The transverse-field Ising model on a polyhedron of 4 triangles, 4 quadrilaterals and 1 hexagon, at Γ = 3

With Pauli matrices on 10 sites, H = C − Γ Σ Xᵢ and C = Σ J ZᵢZⱼ over 17 bonds:
J = 1 on the path 1–2–…–10, 1–3, 1–10, 2–8, 4–9, 4–10, 5–7, 6–9, 8–10
Bound the lowest energy E₀.

Bounds are rounded outwards (lower ones down, upper ones up), and the values g(b) are rounded down before they are summed. Errors come from the printed bounds.

C is least, −11, in 2 configurations, such as {1,4,6,8} down, which frustrates 2–3, 5–7, 9–10. So −11 − 10×3 = −41 ≤ E₀ ≤ −30, the energy with every X = 1. Give each site half of its bonds' energy, of size at most ½Σ|J|. Xᵢ anticommutes with that, so E₀ ≥ −6×√(3² + 1.5²) − 4×√(3² + 2²) ≥ −34.547.

No off-diagonal element is positive, so E₀ ≥ min Hψ/ψ over configurations, for any ψ > 0 (Barta). Take ψ = r^(C/2) with r = 0.862. If flipping site i raises C by 2bᵢ, then Hψ/ψ = Σ g(bᵢ) with g(b) = −b/2 − 3×0.862ᵇ, which is at least −3.657 at b = 4, −3.422 at 3, −3.23 at 2, −3.086 at 1, −3 at 0, −2.981 at −1, −3.038 at −2, −3.184 at −3, −3.434 at −4. The worst configuration at each value of C:
C | configurations | down spins of the worst | Hψ/ψ
−11 | 2 | {1,4,6,8} | 2g(4) + 2g(3) + 2g(2) + 4g(1) ≥ −32.962
−9 | 12 | {1,2,4,6,8} | g(4) + 2g(3) + 3g(2) + 3g(1) + g(−1) ≥ −32.43
−7 | 48 | {1,3,4,5,6,8} | g(4) + 2g(3) + 2g(2) + 2g(1) + g(0) + 2g(−1) ≥ −32.095
−5 | 112 | {1,4,8} | 2g(4) + g(3) + g(2) + 2g(1) + g(0) + 2g(−1) + g(−3) ≥ −32.284
−3 | 164 | {1,4,6} | g(4) + 2g(3) + 2g(1) + 2g(0) + 2g(−1) + g(−4) ≥ −32.069
−1 | 184 | {1…6,8} | g(3) + 3g(2) + g(1) + g(0) + 2g(−1) + 2g(−3) ≥ −31.528
1 | 186 | {5,7,9} | g(4) + g(3) + 2g(1) + 2g(0) + g(−2) + 3g(−3) ≥ −31.841
3 | 160 | {1,4} | g(4) + g(3) + g(1) + g(0) + 2g(−1) + g(−2) + 2g(−3) + g(−4) ≥ −31.967
5 | 90 | {3,5} | 2g(3) + g(0) + 4g(−1) + 3g(−4) ≥ −32.07
7 | 28 | {3,4} | g(2) + g(1) + 3g(−1) + 2g(−2) + 2g(−3) + g(−4) ≥ −31.137
9 | 20 | {4} | g(4) + 2g(−1) + 2g(−2) + 4g(−3) + g(−4) ≥ −31.865
11 | 16 | {1} | g(3) + 2g(−1) + g(−2) + 3g(−3) + 3g(−4) ≥ −32.276
17 | 2 | {} | 6g(−3) + 4g(−4) ≥ −32.84
So Barta's bound is E₀ ≥ −32.962.

The eigenvector certifies −31.31389 ≤ E₀ ≤ −31.31388. It has mean X ≈ 0.96, and weight ≈ 0.012 on the 2 minima of C. Optimized Barta and Rayleigh bounds, with sizes counted after symmetry, and errors from that upper end relative to the 1.31388 that it gains below −30:
  log ψ ∝ C (1 parameter): −32.934 (123%) and −31.294 (1.5%)
  a weight per bond (6 parameters): −32.345 (78%) and −31.298 (1.2%)
  + ZᵢZⱼ at distance 2 (13 parameters): −31.440 (9.6%) and −31.31363 (0.019%)
  + all ZᵢZⱼ (16 parameters): −31.413 (7.5%) and −31.31376 (<0.01%)
  + any function of each bᵢ (22 parameters, 0.1 s): −31.345 (2.4%) and −31.31386 (<0.01%)
Minimizing ⟨H⟩ subject only to ⟨O†O⟩ ≥ 0 needs no enumeration. It gives −31.357 (3.3%; 52 moments) with O spanned by 1 and single Paulis, −31.357 (3.3%; 118 moments) with bond ZZ too and −31.31473 (0.065%; 763 moments, 0.7 s) with all bond strings.

The two simple lower bounds at other fields, each retuned, with wC shared out among the sites and the rest bounded by C's minimum:
Γ | w | anticommutation ≥ | r | Barta ≥ | E₀ ≤
0.25 | 0.1 | −12.93 | 0.5 | −11.72 | −11.19
1 | 0.5 | −18.66 | 0.707 | −16.04 | −13.92
10 | 1 | −101.47 | 0.9526 | −101.02 | −100.41